One biased qubit and two modes with transverse coupling

With Pauli matrices X, Y, Z and untruncated oscillators a and b, in units of a's quantum,
H = 0.25X + 0.5Z + a†a + 2b†b + X(a + a†) + X(b + b†).
Bound the ground energy E from below, by sums of squares and by constraints on the ground state's moments.

Bounds are rounded outwards (lower ones down, upper ones up). Gaps and percentages come from the printed numbers, unless stated otherwise.

H is real. A Ritz state with up to 12 quanta gives E ≤ −1.80106180, which is S ≈ 1.24 below the uncoupled level at −0.559. Dropping the squares A†A with A = X + a and 2A†A with A = 0.5X + b leaves −1.5 + 0.25X + 0.5Z, so E ≥ −2.0591, a gap of 0.21 S.

Any other squares A†A may be dropped too, if what remains acts on the qubit alone. Letting A combine a, a†, b, b† and qubit operators of the same symmetry gives −1.8456, closing 83% of that gap. Further terms in A, the best pair first, with the runners-up in brackets:
Za and Za†: −1.8265, 90% closed (in their place, the pair with Zb would reach about −1.8368 and that with Xa −1.8387).
iYa and iYa†: −1.8090, 97% closed (in their place, the pair with Xa would reach about −1.8183 and that with Xb −1.8196).

Pruned and rounded, such a certificate is H = R + Σ Qᵢⱼvᵢ†vⱼ, with Q positive semidefinite and given by its lower triangle:
v = (X, iY, Z, b, b†, iYa, iYa†, Za, Za†),
Q = [0.545; −0.25, 1.038; −0.017, 0.021, 0.019; 0.973, −0.064, 0.014, 1.986; 0.027, −0.064, −0.014, 0, 0.014; 0.063, −0.244, −0.03, −0.033, 0.033, 0.095; −0.063, 0.244, 0.03, 0.033, −0.033, −0.094, 0.095; −0.083, 0.745, −0.036, 0.037, −0.009, −0.104, 0.104, 0.693; −0.083, 0.255, 0.036, 0.009, −0.037, −0.104, 0.104, 0.094, 0.117].
Expanding reproduces H's terms with oscillators, for example:
Xa: 0.745 + 0.255 − 0.03 + 0.03 = 1
Xb: 0.973 + 0.027 = 1
a†a: 0.095 + 0.095 + 0.693 + 0.117 = 1
b†b: 1.986 + 0.014 = 2
a: −0.244 + 0.244 − 0.036 + 0.036 = 0
iYa: 0.083 − 0.083 = 0
Za: −0.063 + 0.063 = 0
iYb: 0.064 − 0.064 = 0
Zb: 0.014 − 0.014 = 0
a²: −0.094 + 0.094 = 0
What remains is R = −1.828, so E ≥ −1.828. This short version closes 90% of the first gap.

Allowing every A that is linear in the oscillators is the same as minimizing ⟨H⟩ over moments of degree 2 with all ⟨A†A⟩ ≥ 0, and gives −1.8059. An eigenstate also has ⟨[H, O]⟩ = 0, which that optimum violates. Of the most violated cases, these four gain most, with shares from unrounded bounds:
[H, Za] = −iY − 0.5iYa − Za − 2i(Ya² + Ya†a + Yab + Yb†a) has the mean 0.084. Imposed alone, it closes 16% of what is left.
[H, Xa] = −1 − Xa + iYa has the mean 0.018. Imposed alone, it closes 5.5% of what is left.
[H, Zb] = −iY − 0.5iYb − 2Zb − 2i(Yab + Ya†b + Yb² + Yb†b) has the mean 0.047. Imposed alone, it closes 4.9% of what is left.
[H, iYa] = −Z + Xa − iYa − 0.5Za − 2(Za² + Za†a + Zab + Zb†a) has the mean 0.086. Imposed alone, it closes 3.7% of what is left.
A ground state has ⟨O†[H, O]⟩ ≥ 0 as well, since O cannot lower its energy. The cases that limit the fourth moments are
O = a²: ⟨2Xa†²a + 2a†²a²⟩ ≤ 0.
O = ab: ⟨Xa†b†a + Xa†b†b + 3a†b†ab⟩ ≤ 0.
O = b²: ⟨2Xb†²b + 4b†²b²⟩ ≤ 0.

In the table O runs over the products whose commutator fits the degree, and ⟨Oᵢ†[H, Oⱼ]⟩ is a positive matrix.
constraints | moments | lower bound | gap/S | time
degree 2: squares | 32 | −1.8059 | 0.0039 | 10 ms
and [H, O] | 32 | −1.80162 | 4.5e-4 | 10 ms
and O†[H, O] | 32 | −1.80162 | 4.5e-4 | 20 ms
degree 4: squares alone | 145 | −1.8059 | 0.0039 | 60 ms
and O†[H, O] for O = a², ab, b² | 145 | −1.80183 | 6.2e-4 | 50 ms
and [H, O] | 145 | −1.801140 | 6.3e-5 | 70 ms
and O†[H, O] | 145 | −1.80106183 | 2.4e-8 | 0.2 s
Squares of degree 4 alone gain nothing, as their quartic terms cannot cancel. The solver's residuals are bounded with the ground state's ‖aᵏψ‖ ≤ 1 and ‖bᵏψ‖ ≤ 0.5ᵏ, which follow from taking those powers for O. Maximizing ⟨H⟩ under the last row's constraints gives E ≤ −1.8010616 with no trial state.

With ⟨H⟩ held below the Ritz bound, the sixth row encloses these moments of the equal mixture of ground states:
moment | first row's optimum (uncertified) | proved
⟨X⟩ | −0.921 | [−0.964, −0.960]
⟨Z⟩ | −0.221 | [−0.205, −0.203]
⟨Xa⟩ | −0.952 | [−0.956, −0.954]
⟨Xb⟩ | −0.483 | [−0.4826, −0.4822]
⟨a²⟩ | 0.952 | [0.954, 0.956]
⟨a†a⟩ | 0.931 | [0.939, 0.942]
⟨b†b⟩ | 0.237 | [0.2373, 0.2377]